An acceptor in a cubic valence band

The Luttinger parameters are γ₁ = 1, γ₂ = 0.05 and γ₃ = 0.1. With spin-3/2 matrices J, in effective atomic units, H = 0.5625p² − 0.05Σ_a p_a²J_a² − 0.1Σ_(a<b) p_ap_b(J_aJ_b + J_bJ_a) − 1/r. Enclose E, the lowest level with F_z = L_z + J_z ≡ 1/2 mod 4 and odd parity, in the 3D continuum.

Bounds, including intermediate ones, are rounded outwards (lower ones down, upper ones up). Gaps and percentages come from the printed numbers.

The bands' inverse masses are 0.9 and 1.1 along [001], and 0.8 and 1.2 along [111]. The kinetic energy is ½p·Gp for a 12×12 matrix G, whose symmetric choice has eigenvalues 0.6697 (×4), 1.030 (×4), 1.2 (×2) and 1.4 (×2). The momenta commute, so −0.02iε_abc J_c + 0.07iε_abc J_c³ can be added to G_ab for free, which makes them 0.7920 (×4), 0.8043 (×4), 1.09875 (×2) and 1.70875 (×2).

The kinetic energy is at least 0.3955p², and the sector's lowest Coulomb level has n = 2, so E ≥ −1/(2·0.791·2²) ≥ −0.1581. From above, the trial function r e^(−λr) with nℓ, m, spin = 2p, 1, −1/2 has ⟨H⟩ = 0.49λ² − 0.5λ, and λ = 0.51 gives E ≤ −0.1275.

To prove E ≥ ε, show that H − ε has no negative eigenvalue. For a share t of the kinetic energy, write H − ε = [t(p² + λ²)/2 − 1/r] + W. The bracket is diagonal in the Sturmians, which are Coulomb functions with the common exponent λ and ⟨1/r⟩ = 1. Its entries are tλn − 1, with n = radial nodes + ℓ + 1, so only the first few are negative. W is a sum of squares ‖Xψ‖². Projecting each Xψ on a few Sturmians can only lower it, and leaves a finite matrix (Bazley–Fox).

Now every square is projected on n ≤ N + 1 and ℓ ≤ max ℓ + 1. The upper bound is Rayleigh–Ritz's on n ≤ N, with its own λ, and both are checked in interval arithmetic.
N | max ℓ | functions | λ | t | lower | upper | gap/binding | seconds, given λ
2 | 1 | 3 | 0.6 | 0.79 | −0.1475 | −0.1437 | 0.026 | 0.09
3 | 2 | 6 | 0.6 | 0.79 | −0.14638 | −0.1440 | 0.016 | 0.1
4 | 3 | 16 | 0.6 | 0.79 | −0.14599 | −0.14559 | 0.0027 | 0.1
6 | 5 | 47 | 0.6 | 0.79 | −0.145814 | −0.1457621 | 3.6e-4 | 0.1
8 | 6 | 89 | 0.6 | 0.79 | −0.145781 | −0.1457646 | 1.1e-4 | 0.1
11 | 7 | 212 | 0.6 | 0.79 | −0.1457696 | −0.14576559 | 2.8e-5 | 0.2
15 | 8 | 356 | 0.6 | 0.79 | −0.1457667 | −0.14576567 | 7.1e-6 | 0.6
19 | 9 | 690 | 0.6 | 0.79 | −0.14576603 | −0.14576567 | 2.5e-6 | 2
The binding energy obeys 0.14576567 ≤ −E ≤ 0.14576603, and relative gaps use its lower end. The earlier lower bound falls short of the best upper one by 8.5% (G's least eigenvalue).

At N = 11 and ε = −0.1457696, W = ½p·(G − 0.79)p + 0.0035696.

Keeping only the lowest angular momenta, at N = 11 and the same λ, with t searched afresh:
max ℓ | its weight in ψ at N = 19 (uncertified) | lower | upper
1 | 0.99293 | −0.14595 | −0.1440
3 | 0.00705 | −0.1457701 | −0.1457589
5 | 2.0e-5 | −0.1457696 | −0.14576554

The best Ritz function's moments (uncertified), with the first trial's in brackets, are ⟨1/r⟩ ≈ 0.292 (0.255), ⟨r⟩ ≈ 4.29 (4.90), ⟨p²⟩ ≈ 0.343 (0.260), ⟨J_z⟩ ≈ 0.564 (−0.500) and ⟨J_z²⟩ ≈ 1.17 (0.250).

Other levels, bounded the same way:
sector | level | lower | upper | level − E ≥ | ≤
F_z ≡ 3/2 mod 4, even | 1 | −0.51316 | −0.51296 | −0.36740 | −0.36719
F_z ≡ 1/2 mod 4, even | 1 | −0.51316 | −0.51296 | −0.36740 | −0.36719
F_z ≡ 3/2 mod 4, odd | 1 | −0.14577 | −0.14576 | −0.00001 | 0.00001

Varying a factor on γ₂ and γ₃:
factor | binding at least | at most
0.3 | 0.13029 | 0.13030
0.6 | 0.13634 | 0.13635
0.9 | 0.14324 | 0.14325
1 | 0.14576 | 0.14577